Stability against breakup of a negative biexciton with hole mass 50 and electron mass 1

Five point charges move in continuous three-dimensional space, with H = Σ pᵢ²/2mᵢ + Σᵢ<ⱼ qᵢqⱼ/rᵢⱼ and ħ = 1. Particles 1 to 5 have charges +1, +1, −1, −1, −1 and masses 50, 50, 1, 1, 1. E is the bottom of the spectrum, at zero total momentum. No exclusion principle is imposed, as if identical particles were bosons or all had different internal states. Labels such as 13 name groups of particles. Is there a bound state, and by how much?

All bounds are rounded outwards (lower ones down, upper ones up), with T and the required −V rounded up. Percentages come from the printed numbers and, except the first trial function's, are rounded down.

By the HVZ theorem the continuum starts at the lowest breakup into two fragments. A trial energy proves binding only against lower bounds on those. A fragment with no attraction counts as 0, and a pair with attraction −g/r and ν = 1/mᵢ + 1/mⱼ has −g²/(2ν). Triples are bounded below by a verified local energy (Barta) or by their pairs, and quadruples by a splitting into triples or by H₂'s clamped-nuclei curve. Upper bounds come from Gaussians or from their own breakups. Rounded outwards:
13, 14, 15, 23, 24, 25: g = 1, ν = 1.02, energy [−0.49020, −0.49019]
123, 124, 125: [−0.56508, −0.56374], at least 15% below its pair 13
134, 135, 145, 234, 235, 245: [−0.52023, −0.51679], at least 5.4% below its pair 13
1234, 1235, 1245: [−1.11810, −1.09976]
1345, 2345: [−0.73663, −0.51679]

The breakups, up to symmetry, are:
fragments | their charges | energy
1234 + 5 | 0, −1 | [−1.11810, −1.09976]
134 + 25 | −1, 0 | [−1.01043, −1.00698]
123 + 45 | +1, −2 | [−0.56508, −0.56374]
1345 + 2 | −2, +1 | [−0.73663, −0.51679]
345 + 12 | −3, +2 | 0
The lowest is 1234 + 5.

A first trial function is exp(−Σ aᵢⱼrᵢⱼ²), with a₁₃ = a₁₄ = a₁₅ = a₂₃ = a₂₄ = a₂₅ = 0.074 and the rest zero. Its kinetic energy is (3/2)Σaν ≈ (3/2)(6 × 0.074 × 1.02) ≈ 0.679. Each ⟨1/r⟩ is √(8/(πΩ)), where Ω is the pair's resistance in a network of conductances aᵢⱼ: Ω₁₂ = 9.009, Ω₁₃ = Ω₁₄ = Ω₁₅ = Ω₂₃ = Ω₂₄ = Ω₂₅ = 9.009, Ω₃₄ = Ω₃₅ = Ω₄₅ = 13.51. The potential energy is 0.5317 − 6 × 0.5317 + 3 × 0.4342 ≈ −1.356. The total, about −0.677, is 39% short of −1.11810.

Sums of such Gaussians, symmetrized and with every aᵢⱼ locally optimized as a random search adds terms, under a growing cap on their widths, give in ball arithmetic the upper bounds U. Margins are relative, and rounded down.
Gaussians | U | margin below −1.11810 | below −1.09976 (no proof) | seconds
1 | −1.005 | −10.2% | −8.62% | 0.04
4 | −1.148 | 2.67% | 4.38% | 0.3
12 | −1.184 | 5.89% | 7.65% | 1.2
35 | −1.19290 | 6.68% | 8.46% | 3.6
100 | −1.19440 | 6.82% | 8.60% | 12
300 | −1.19456 | 6.83% | 8.62% | 79

U first passes −1.11810 with four Gaussians. The system is bound, by at least 0.0764. A separate splitting of H into triples gives E ≥ −2.2659, so the binding energy is at most 1.17.

In the last trial state (⟨1/r⟩ is rounded so as to raise the energy, and ⟨r⟩ is uncertified):
pairs | qᵢqⱼ | ⟨1/r⟩ | ⟨r⟩ | ⟨r⟩ of the pair alone
12 | +1 | 0.64656 | 1.67 | –
13, 14, 15, 23, 24, 25 | −1 | 0.72227 | 2.13 | 1.53
34, 35, 45 | +1 | 0.43266 | 3.08 | –
Its potential energy is thus V ≤ −2.3890, and its kinetic energy is found to be T ≤ 1.1873/m₁ + 1.1873/m₂ + 0.38237/m₃ + 0.38237/m₄ + 0.38237/m₅. For other masses the same state, best dilated, gives E ≤ −V²/(4T). That proves binding if it's below each breakup whose fragments don't have opposite charges, since a 1/r tail binds any that do. For a fragment of three or more, lighter particles keep the lower bound, and ones f times as heavy at worst multiply it by f. For example:
change | T | E ≤ | those breakups ≥ | verdict
m₁ × 0.8 | 1.2006 | −1.1884 | −1.1181 (1234 + 5) | bound
m₁ × 1.25 | 1.1899 | −1.1991 | −1.3977 (1234 + 5) | undecided
m₃ × 0.8 | 1.2902 | −1.1058 | −1.1181 (1234 + 5) | undecided
m₃ × 1.25 | 1.1182 | −1.2760 | −1.3977 (1234 + 5) | undecided
m₁ and m₂ × 0.8 | 1.2065 | −1.1826 | −1.1181 (1234 + 5) | bound
m₁ and m₂ × 1.25 | 1.1852 | −1.2038 | −1.3977 (1234 + 5) | undecided
m₃, m₄ and m₅ × 0.8 | 1.4814 | −0.9631 | −1.1181 (1234 + 5) | undecided
m₃, m₄ and m₅ × 1.25 | 0.96518 | −1.4783 | −1.3977 (1234 + 5) | bound
At the original masses it's enough that −V ≥ 2.3116 > √(4 × 1.1947 × 1.11810). The repulsions add up to at most 1.945 and can only raise thresholds, so they could all be 3.9% stronger.